Bound states of a waveguide link with two leads

· · A · B C D
← E F G H I ·
· J K · L · ·
M N O · · · ·
↓ · · · · · ·

The lettered columns are 2, 3, 3, 3, 2, 2 and 2 wide, and the rows, from the top, 2, 2, 3 and 2 high. Each arrow continues its row or column to infinity. With hard walls, bound the eigenvalues λₙ of −∇² below the continuum.

Bounds are rounded outwards (lower ones down, upper ones up). Gaps and binding energies come from the printed numbers.

The leads are 2 wide, so the continuum's edge is π²/4 = 2.467401. Cutting off the leads and separating these pieces, with Neumann conditions on all sides that aren't entirely wall, can only lower any level that lies below the edge:

piece | size | hard on | levels/π²
A | 3×2 | left, right, top | (1/3)² + (1/4)² = 25/144; too high: (2/3)² + (1/4)² = 73/144
BH | 2×4 | top | 0 + (1/8)² = 1/64; 0 + (3/8)² = 9/64; too high: (1/2)² + (1/8)² = 17/64
CI | 2×4 | bottom, top | 0 + (1/4)² = 1/16; too high: 0 + (1/2)² = 1/4
D | 2×2 | right, bottom, top | too high: (1/4)² + (1/2)² = 5/16
EF | 6×2 | no side | 0 + 0 = 0; (1/6)² + 0 = 1/36; (1/3)² + 0 = 1/9; too high: 0 + (1/2)² = 1/4
G | 3×2 | bottom, top | too high: 0 + (1/2)² = 1/4
JKNO | 6×5 | right, bottom | (1/12)² + (1/10)² = 61/3600; (1/4)² + (1/10)² = 29/400; (1/12)² + (3/10)² = 349/3600; (1/4)² + (3/10)² = 61/400; (5/12)² + (1/10)² = 661/3600; too high: (1/12)² + (1/2)² = 37/144
L | 2×3 | left, right, bottom | too high: (1/2)² + (1/6)² = 5/18
M | 2×2 | left, top | (1/4)² + (1/4)² = 1/8; too high: (1/4)² + (3/4)² = 5/8

With 13 values below 1/4, at most 13 levels lie there. Hard walls around BCHI (4×4, with 1/8) and EFJKNO (6×7, with 85/1764, 193/1764, 58/441, 85/441 and 373/1764) prove at least six.

Cut each lead off. A hard wall at the cut raises the levels. A Robin wall with the coefficient κ = √(t − ε), where t is that lead's threshold, can only lower any level that lies below the energy ε. With ε at the edge, finite elements (Lehmann–Goerisch from below, Ritz from above) bracket the count:

lead kept, in widths | Robin levels ≥ | hard levels ≤ | count | time
0 | 0.4411, 0.9306, 1.046, 1.168, 1.469, 1.818, 2.007, 2.038, 2.326, 2.403, 2.719 | 0.4494, 0.9371, 1.047, 1.241, 1.501, 1.948, 2.039, 2.237, 2.508 | 8 to 10 | 0.8 s
1/2 | 0.4456, 0.9343, 1.046, 1.207, 1.486, 1.871, 2.037, 2.122, 2.349, 2.427, 2.692 | 0.4461, 0.9348, 1.047, 1.214, 1.491, 1.898, 2.039, 2.188, 2.419, 2.560 | 9 to 10 | 0.8 s
3/2 | 0.4458, 0.9345, 1.046, 1.210, 1.488, 1.883, 2.038, 2.151, 2.362, 2.437, 2.621 | 0.4459, 0.9346, 1.047, 1.211, 1.489, 1.885, 2.039, 2.159, 2.379, 2.486 | 9 to 10 | 0.8 s

Putting ε at each level gives the lower bounds below, and trial tails that decay at the rate κ give the upper ones. Binding is the edge minus the upper bound.

n | κ | lower | upper | binding/edge | gap/binding
1 | 1.421 | 0.445835 | 0.445837 | 81.9% | 9.9×10⁻⁵%
2 | 1.237 | 0.934520 | 0.934539 | 62.1% | 0.0012%
3 | 1.191 | 1.04626 | 1.04629 | 57.6% | 0.0021%
4 | 1.121 | 1.21024 | 1.21026 | 51.0% | 0.0016%
5 | 0.9892 | 1.48859 | 1.48862 | 39.7% | 0.0031%
6 | 0.7635 | 1.88422 | 1.88424 | 23.6% | 0.0034%
7 | 0.655 | 2.03817 | 2.03823 | 17.4% | 0.014%
8 | 0.5588 | 2.15496 | 2.15503 | 12.7% | 0.022%
9 | 0.3133 | 2.36916 | 2.36921 | 3.98% | 0.051%
10 | 0.1329 | 2.449644 | 2.449715 | 0.72% | 0.40%

So exactly ten levels lie below the edge, and the hard walls miss one. The maps give the trial probabilities in percent (uncertified), with the sign of ψ, or ± where both signs matter.

n = 1, with under 1% in the leads:
 ·  ·  1  · <1 <1 <1
 ·  8 11 <1 <1 <1  ·
 · 34 35  · <1  ·  ·
<1  6  5  ·  ·  ·  ·

n = 2, with under 1% in the leads:
  ·   ·  +5   ·  <1  <1  <1
  ·  +7 +34  +1  <1  <1   ·
  · ±14 ±14   ·  <1   ·   ·
 <1 −15 −10   ·   ·   ·   ·

n = 3, with under 1% in the leads:
  ·   ·  <1   · +20 +21  +1
  ·  <1  <1  +1 +35 +21   ·
  ·  <1  <1   ·  +1   ·   ·
 <1  <1  <1   ·   ·   ·   ·

n = 4, with 1% in the leads:
  ·   ·  −2   ·  <1  <1  <1
  · +19  −8  <1  <1  <1   ·
  · +33 −25   ·  <1   ·   ·
 <1  ±1 −11   ·   ·   ·   ·

n = 5, with under 1% in the leads:
  ·   · +13   ·  <1  <1  <1
  ·  −3 +20  +1  <1  <1   ·
  · ±15 −18   ·  <1   ·   ·
 +2 +26  ±2   ·   ·   ·   ·

n = 6, with 2% in the leads:
  ·   ·  +6   ·  <1  <1  <1
  · +22  ±5  <1  <1  <1   ·
  · ±11 ±22   ·  <1   ·   ·
 −1  ±4 +27   ·   ·   ·   ·

n = 7, with under 1% in the leads:
  ·   ·  <1   ·  ±3 −30  −4
  ·  <1  <1 +11 +37  −6   ·
  ·  <1  <1   ·  +9   ·   ·
 <1  <1  <1   ·   ·   ·   ·

n = 8, with 8% in the leads:
  ·   · −10   ·  <1  <1  <1
  ·  +8  ±7  <1  <1  <1   ·
  · −18  ±6   ·  <1   ·   ·
+20 +22  +1   ·   ·   ·   ·

n = 9, with 13% in the leads:
  ·   ·  +2   ·  <1  <1  <1
  · ±15 ±18  +5  <1  <1   ·
  · ±14 ±15   ·  <1   ·   ·
 +6  ±8  ±4   ·   ·   ·   ·

n = 10, with 46% in the leads:
  ·   · +10   ·  <1  <1  <1
  ·  ±5  ±8  −3  <1  <1   ·
  ·  ±4  ±7   ·  <1   ·   ·
+11  ±5  ±1   ·   ·   ·   ·